A spin-6 Bose gas with collision energies 3, 6, 1, 3, 0, 1, 5: bounds for all particle numbers

N bosons of spin f = 6 share one spatial mode, so each has 13 states. With n_F the number of pairs of total spin F = 0, 2, 4, 6, 8, 10, 12,
H = 3 n₀ + 6 n₂ + n₄ + 3 n₆ + n₁₀ + 5 n₁₂.
Bound the ground-state energy E_N for every N, and the energy per pair e = lim 2E_N/N².

Bounds are rounded outwards (lower ones down, upper ones up), and the certificate's constant and x_F terms down. Gaps and percentages come from the printed numbers, and pair fractions are rounded to sum to 1.

The energy per pair is linear in the fractions x_F of pairs with each F, and any condensate bounds it from above. In one Zeeman state the x_F are squared Clebsch–Gordan coefficients, and the energies are about 5 for |6⟩, 3.087 for |5⟩, 2.301 for |4⟩, 2.778 for |3⟩, 2.471 for |2⟩, 3.117 for |1⟩ and 3.003 for |0⟩. The lowest has x = (0, 0, 0, 0, 45/133, 110/437, 66/161). Among all superpositions of two Zeeman states, the following have the two lowest interior minima. The state √p |4⟩ + √(1 − p) |−4⟩ has at most (7040/3059) p² + (7040/3059) (1 − p)² + 1.88419 p(1 − p), which is at most 1.6218 at p = 1/2. The state √p |5⟩ + √(1 − p) |−2⟩ has at most (71/23) p² + 2.47058 (1 − p)² + 1.53352 p(1 − p), which is at most 1.7492 at p = 0.423. Varying all 13 amplitudes gives e ≤ 1.5930, with x ≈ (0.077, 0, 0.136, 0.002, 0.383, 0.198, 0.204).

For k = 1, …, 12, the rank-k multipole's square, N + 2 Σ R_k(F) n_F with the 6j symbol R_k(F) = 13{6 6 F; 6 6 k}, isn't negative. So G_k = Σ R_k(F) x_F ≥ −1/(N − 1), which tends to 0. Minimizing over the x_F under such conditions bounds e from below. Start from e ≥ 0 at x₈ = 1, and each time impose the violated one that gains most. Only the closest runners-up are named, and bounds come from the unrounded minima.
1. G₂ = (770 x₀ + 609 x₂ + 280 x₄ − 105 x₆ − 370 x₈ − 275 x₁₀ + 484 x₁₂)/770 is −37/77 there. Imposing G₂ ≥ 0 gives e ≥ 0.5692, at x₄ = 37/65 and x₈ = 28/65. In its place, G₆ (which was −0.33) would give 0.4482, G₁ (which was −0.14) would give 0.3157 and G₅ (which was −0.18) would give 0.2861.
2. G₁ = (−42 x₀ − 39 x₂ − 32 x₄ − 21 x₆ − 6 x₈ + 13 x₁₀ + 36 x₁₂)/42 is −0.495 there. Imposing G₁ ≥ 0 gives e ≥ 1.4398, at x₄ = 88/255, x₁₀ = 188/345 and x₁₂ = 43/391. In its place, G₆ (which was −0.29) would give 0.8707, G₉ (which was −0.069) would give 0.8319 and G₄ (which was −0.058) would give 0.6069.
3. G₉ = (−9044 x₀ + 4522 x₂ − 3192 x₄ + 1505 x₆ + 2762 x₈ + 349 x₁₀ + 4 x₁₂)/9044 is −0.101 there. Imposing G₉ ≥ 0 gives e ≥ 1.5142, at x₄ ≈ 0.272, x₈ ≈ 0.282, x₁₀ ≈ 0.247 and x₁₂ ≈ 0.199. In its place, G₃ (which was −0.17) would give 1.4993.
4. G₆ = (14212 x₀ − 1938 x₂ − 3800 x₄ + 5253 x₆ − 4710 x₈ + 5797 x₁₀ + 484 x₁₂)/14212 is −0.059 there. Imposing G₆ ≥ 0 gives e ≥ 1.5869, at x₀ ≈ 0.077, x₄ ≈ 0.137, x₈ ≈ 0.385, x₁₀ ≈ 0.197 and x₁₂ ≈ 0.204.
All 12 now hold. As Σ x_F = 1,
3 x₀ + 6 x₂ + x₄ + 3 x₆ + x₁₀ + 5 x₁₂ ≥ 1.58689 + 4.1602 G₂ + 0.88019 G₁ + 3.1085 G₉ + 1.2416 G₆ + 0.55514 x₂ + 1.4443 x₆,
so for every N, 1.58689 N(N − 1) − 9.39049 N ≤ 2E_N ≤ 1.5930 N(N − 1). This certificate is rounded. The unrounded one, which isn't printed, proves the stronger 1.5869.

Unrounded, the best condensate has, for k ≤ 8, G₁ ≈ 0, G₂ ≈ 0, G₃ ≈ 0, G₄ ≈ 0.20, G₅ ≈ 0, G₆ ≈ 0.0023, G₇ ≈ 0, G₈ ≈ 0.29. With its energy rounded up to 1.5930, the excess of 0.00611 over 1.58689 comes from the certificate's terms (multiplier times value in the unrounded state), led by 1.4443·0.00225 for x₆ (53%) and 1.2416·0.00225 for G₆ (46%). The other 1% is rounding.

Any q of the bosons have at least the q-particle ground energy, so that energy per pair also bounds e. It can be taken for the plain H, or after subtracting the best multiples of the G_k.
q | levels | e ≥, plain | e ≥, with G_k | gap | time
2 | 7 | 0.0000 | 1.5869 | 0.68% | 2 ms
3 | 25 | 0.6510 | 1.5869 | 0.68% | 0.2 s
4 | 86 | 0.8666 | 1.5869 | 0.68% | 0.9 s
6 | 676 | 1.1219 | 1.5882 | 0.53% | 6 s
Gaps are shares of 227/91 − 1.5930, the gain over the mean pair energy. So 1.5882 ≤ e ≤ 1.5930, with the lower bound from the row q = 6, whose own certificate isn't printed. With the energy capped at that upper bound, the linear program proves that the optimal condensate has 0.066 ≤ x₀ and a spin per boson, √(42 G₁), of at most 0.54.

At finite N, the bounds on E_N are:
N | ≥ (same certificate) | ≥ (linear program at this N) | ≤ (diagonalization) | ≤ (condensate)
4 | −9.3 | 1.0 | 5.3 | 9.6
5 | −7.7 | 3.7 | 10.3 | 16.0
6 | −4.4 | 8.4 | 16.9 | 23.9
8 | 6.8 | 22.1 | 35.0 | 44.7
9 | 14.8 | 31.5 | 46.1 | 57.4